Testing whether energies add for a quadratic-plus-cubic potential in five dimensions

(a) A particle in five dimensions has H = −∇² + V with V = r³/2 − r²/2 (ħ²/2m = 1). E₀ is its lowest energy. The ground state has no node, so work among radial states. Here ∇²ψ = ψ″ + 4ψ′/r, with weight r⁴. Let e₁ and e₂ be the corresponding energies with V replaced by V₁ = r³/4 − r²/2 and by V₂ = r³/4. Prove or refute the claim E₀ ≥ e₁ + e₂.
(b) A particle in five dimensions has H = −∇² + V with V = r³/2 − r²/2 (ħ²/2m = 1). E₀ is its lowest energy with angular momentum ℓ = 1. Writing ψ = rYf(r), with Y a spherical harmonic, makes f a radial function in 7 dimensions, with ∇²f = f″ + 6f′/r and weight r⁶. Let e₁ and e₂ be the corresponding energies with V replaced by V₁ = r³/4 − r²/2 and by V₂ = r³/4. Prove or refute the claim E₀ ≥ e₁ + e₂.
(c) A particle in five dimensions has H = −∇² + V with V = r³/2 − r²/2 (ħ²/2m = 1). E₀ is its lowest energy with angular momentum ℓ = 3. Writing ψ = r³Yf(r), with Y a spherical harmonic, makes f a radial function in 11 dimensions, with ∇²f = f″ + 10f′/r and weight r¹⁰. Let e₁ and e₂ be the corresponding energies with V replaced by V₁ = r³/4 − r²/2 and by V₂ = r³/4. Prove or refute the claim E₀ ≥ e₁ + e₂.

Bounds are rounded outwards (lower ones down, upper ones up). Percentages and bounds on e₁ + e₂ come from the rounded numbers as printed.

(a) Adding the two Hamiltonians counts the kinetic energy twice, so the claim is not automatic. For real W(r), integrating ‖ψ′ + Wψ‖² by parts gives H = A†A + U, with A = d/dr + W and U = V + div W − W², where div W = W′ + 4W/r (it is enough to treat ψ that vanish near r = 0). As A†A ≥ 0, H ≥ inf U, and a number lies under U if the difference can be written with no negative term.

For V₁. With W = ar, U = r³/4 − (a² + 1/2)r² + 5a, and inf U is largest near a = 0.549. For W = r/2,
  div W = 5/2 and W² = r²/4
  U = r³/4 − 3r²/4 + 5/2
  U − 3/2 = r³/4 − 3r²/4 + 1 = (r − 2)²(r/4 + 1/4) ≥ 0
so e₁ ≥ 3/2 = 1.5.

For V₂. With W = ar, U = r³/4 − a²r² + 5a, and inf U is largest near a = 0.811. For W = 3r/4,
  div W = 15/4 and W² = 9r²/16
  U = r³/4 − 9r²/16 + 15/4
  U − 213/64 = r³/4 − 9r²/16 + 27/64 = (r − 3/2)²(r/4 + 3/16) ≥ 0
so e₂ ≥ 213/64 > 3.32.

For V. The state ψ = e^(−a²r²/2) has ⟨rⁿ⁺²⟩/⟨rⁿ⟩ = (n + 5)/(2a²) and ⟨r⟩ = 8/(3√π·a), and kinetic energy 5a²/2. So ⟨H⟩ = 5a²/2 + 4/(√π·a³) − 5/(4a²), which has a minimum near a = 0.972, and a = 1 gives E₀ ≤ 5/2 + 4/√π − 5/4 = 5/4 + 4/√π < 3.51.

So E₀ ≤ 3.51 < 4.82 ≤ e₁ + e₂, and the claim is false. Numerically (uncertified) e₁ ≈ 1.814, e₂ ≈ 3.556 and E₀ ≈ 3.475, so the sum is off by 53% of the zero-point energy (3.55).

(b) For real W(r), integrating ‖f′ + Wf‖² by parts gives H = A†A + U, with A = d/dr + W and U = V + div W − W², where div W = W′ + 6W/r (it is enough to treat f that vanish near r = 0).

For V₁. With W = ar, U = r³/4 − (a² + 1/2)r² + 7a, and inf U is largest near a = 0.624. For W = 2r/3,
  div W = 14/3 and W² = 4r²/9
  U = r³/4 − 17r²/18 + 14/3
  U − 8/3 = r³/4 − 17r²/18 + 2 = (r − 5/2)²(r/4 + 7/32) + (25/288)(r − 27/10)² ≥ 0
so e₁ ≥ 8/3 > 2.66.

For V₂. With W = ar, U = r³/4 − a²r² + 7a, and inf U is largest near a = 0.868. For W = 4r/5,
  div W = 28/5 and W² = 16r²/25
  U = r³/4 − 16r²/25 + 28/5
  U − 199/40 = r³/4 − 16r²/25 + 5/8 = (r − 5/3)²(r/4 + 7/120) + (27/200)(r − 50/27)² ≥ 0
so e₂ ≥ 199/40 > 4.97.

For V. The state f = e^(−a²r²/2) has ⟨rⁿ⁺²⟩/⟨rⁿ⟩ = (n + 7)/(2a²) and ⟨r⟩ = 16/(5√π·a), and kinetic energy 7a²/2. So ⟨H⟩ = 7a²/2 + 32/(5√π·a³) − 7/(4a²), which has a minimum near a = 1.01, and a = 1 gives E₀ ≤ 7/2 + 32/(5√π) − 7/4 = 7/4 + 32/(5√π) < 5.37.

So E₀ ≤ 5.37 < 7.63 ≤ e₁ + e₂, and the claim is false. Numerically (uncertified) e₁ ≈ 2.996, e₂ ≈ 5.255 and E₀ ≈ 5.336, so the sum is off by 54% of the height above the bottom of the well (5.41).

(c) For real W(r), integrating ‖f′ + Wf‖² by parts gives H = A†A + U, with A = d/dr + W and U = V + div W − W², where div W = W′ + 10W/r (it is enough to treat f that vanish near r = 0).

For V₁. With W = ar, U = r³/4 − (a² + 1/2)r² + 11a, and inf U is largest near a = 0.728. For W = 2r/3,
  div W = 22/3 and W² = 4r²/9
  U = r³/4 − 17r²/18 + 22/3
  U − 16/3 = r³/4 − 17r²/18 + 2 = (r − 5/2)²(r/4 + 7/32) + (25/288)(r − 27/10)² ≥ 0
so e₁ ≥ 16/3 > 5.33.

For V₂. With W = ar, U = r³/4 − a²r² + 11a, and inf U is largest near a = 0.950. For W = r,
  div W = 11 and W² = r²
  U = r³/4 − r² + 11
  U − 69/8 = r³/4 − r² + 19/8 = (r − 8/3)²(r/4 + 1/3) + 1/216 ≥ 0
so e₂ ≥ 69/8 > 8.62.

For V. The state f = e^(−a²r²/2) has ⟨rⁿ⁺²⟩/⟨rⁿ⟩ = (n + 11)/(2a²) and ⟨r⟩ = 256/(63√π·a), and kinetic energy 11a²/2. So ⟨H⟩ = 11a²/2 + 256/(21√π·a³) − 11/(4a²), which has a minimum near a = 1.06, and a = 16/15 gives E₀ ≤ 1408/225 + 1125/(112√π) − 2475/1024 < 9.51.

So E₀ ≤ 9.51 < 13.95 ≤ e₁ + e₂, and the claim is false. Numerically (uncertified) e₁ ≈ 5.723, e₂ ≈ 8.923 and E₀ ≈ 9.482, so the sum is off by 54% of the height above the bottom of the well (9.56).